Free energy of the spin-½ transverse-field Ising ferromagnet on the square lattice at T = 2

The infinite square lattice has a site at each integer (x,y). Bonds join sites that differ by (1,0) or (0,1). Each site has Pauli matrices X, Y, Z, and H is the sum of −XᵢXⱼ over bonds and −3 Zᵢ over sites. Bound f = −T ln tr e^(−H/T) per site.

Bounds are rounded outwards (lower ones down, upper ones up). Gaps and their scale Δ come from the printed numbers, and Δ is rounded up.

Cover the lattice with copies of a tile of N sites. The product of their Gibbs states gives Nf ≤ −T ln tr e^(−H_tile/T) + ⟨cut bonds⟩ (Gibbs–Bogoliubov). For a lower bound, put bonds related by H's symmetries in one class, and divide each coupling in the tile by the share of its class that the tiles keep. H is then the mean of that tiling's symmetric images, and as f is concave in H, Nf is at least the scaled tile's free energy.

The tile 1 = (0,0), 2 = (0,1), repeated by (1,0) and (0,2), has these levels.
even number of ↓: on ↑↑, ↓↓, [−6, −1; −1, 6] gives −√37, √37
odd number of ↓: on ↑↓, ↓↑, [0, −1; −1, 0] gives −1, 1
The trace is e^(3.04138) + e^(1/2) + e^(−1/2) + e^(−3.04) ≈ 23.237, and the cut bonds average zero, so f ≤ −3.1457. Scaling 1–2 by 4 makes the trace e^(3.60555) + e^(2) + e^(−2) + e^(−3.61) ≈ 44.35, so f ≥ −3.7922.

The tile 1 = (0,−1), 2 = (0,0), 3 = (0,1), repeated by (1,0) and (0,3), has these levels.
even number of ↓: on ↑↑↑, ↑↓↓, ↓↑↓, ↓↓↑, [−9, −1, 0, −1; −1, 3, −1, 0; 0, −1, 3, −1; −1, 0, −1, 3] gives −9.167, 1.676, 3, 4.490
odd number of ↓: on ↑↑↓, ↑↓↑, ↓↑↑, ↓↓↓, [−3, −1, 0, −1; −1, −3, −1, 0; 0, −1, −3, −1; −1, 0, −1, 9] gives −4.490, −3, −1.676, 9.167
With them unrounded, the trace is e^(4.5833) + e^(2.245) + e^(3/2) + e^(0.84) + e^(−0.84) + … ≈ 114.846, so f ≤ −3.1623. Scaling 1–2, 2–3 by 3 makes the trace e^(5.24) + e^(3.91) + e^(3/2) + e^(0.16) + e^(−0.16) + … ≈ 245.3, so f ≥ −3.6684.

The tile 1 = (0,−1), 2 = (1,−1), 3 = (0,0), 4 = (1,0), repeated by (2,0) and (0,2), has these levels.
even number of ↓: the characteristic polynomial has the factor E⁴ − 160E² + 1152, and the levels are −12.347, −2.749, 0 (×4), 2.749, 12.347
odd number of ↓: −2 − 2√10, −6 (×2), 2 − 2√10, −2 + 2√10, 6 (×2), 2 + 2√10
With them unrounded, the trace is e^(6.1734) + e^(4.162) + 2e^(3) + e^(2.16) + e^(1.37) + … ≈ 601.3, so f ≤ −3.1995. Scaling 1–2, 1–3, 2–4, 3–4 by 2 makes the trace e^(6.7600) + e^(5.606) + 2e^(3) + e^(2.51) + e^(1.61) + … ≈ 1196.4, so f ≥ −3.5436.

These are the bounds from the most compact tiles found, with times that leave out that search.
N | bonds kept | f ≥ | f ≤ | time
2 | 1 of 4 | −3.7922 | −3.1457 | 0.01 s
3 | 2 of 6 | −3.6684 | −3.1623 | <0.01 s
4 | 4 of 8 | −3.5436 | −3.1995 | 0.01 s
6 | 7 of 12 | −3.4880 | −3.2183 | 0.02 s
8 | 10 of 16 | −3.4627 | −3.2278 | 0.05 s
9 | 12 of 18 | −3.4447 | −3.2381 | 0.1 s

Now order the sites by y, then x. Give each a shield, a few earlier sites, and let h be its bonds to earlier sites plus its field. By strong subadditivity, f is at least the mean over sites of ⟨h⟩ − T[S(site and shield) − S(shield)]. Each term alone is at least −T ln λmax(R), where R is e^(−h/T) traced over the site.
(0,0) has the earlier neighbours (−1,0), (0,−1), and R has eigenvalues 4.705 (×2), 6.231 (×2). Its shield then grows by (1,−1), (2,−1), (3,−1).
So −2 ln(6.231) gives f ≥ −3.66. The Markov entropy decomposition instead minimizes that mean over density matrices that agree wherever their images under H's symmetries overlap, with shields grown to k sites. Its gap to the best tiling's f ≤ −3.2381 is given relative to Δ = 1.96, the most that the best lower bound lets f lie below −T ln 2.
k | unknown averages | f ≥ | gap/Δ | time
2 | 12 | −3.4226 | 9.4% | 0.06 s
3 | 37 | −3.3584 | 6.1% | 0.07 s
4 | 208 | −3.3405 | 5.2% | 0.4 s
5 | 914 | −3.3382 | 5.1% | 10 s

These are some uncertified averages in the density matrices that attain those bounds, with a dash where none of them holds the sites.
average | k = 2 | k = 3 | k = 5
⟨XX⟩ on (0,0), (1,0) | 0.372 | 0.326 | 0.295
⟨Z⟩ on (0,0) | 0.750 | 0.780 | 0.797
⟨XX⟩ on (0,0), (1,−1) | 0.512 | 0.281 | 0.198
⟨XX⟩ on (−1,0), (1,−1) | – | 0.440 | 0.175

For comparison, the high-temperature series −T ln 2 − (11/2)T⁻¹ + (143/12)T⁻³ is no bound. It is set beside the bounds on f here.
T | k = 4 ≥ | tiles ≤ | series
8 | −6.212 | −6.171 | −6.209
4 | −4.001 | −3.929 | −3.961
2 | −3.341 | −3.238 | −2.647
1 | −3.256 | −3.126 | 5.724
1/2 | −3.280 | −3.119 | 83.987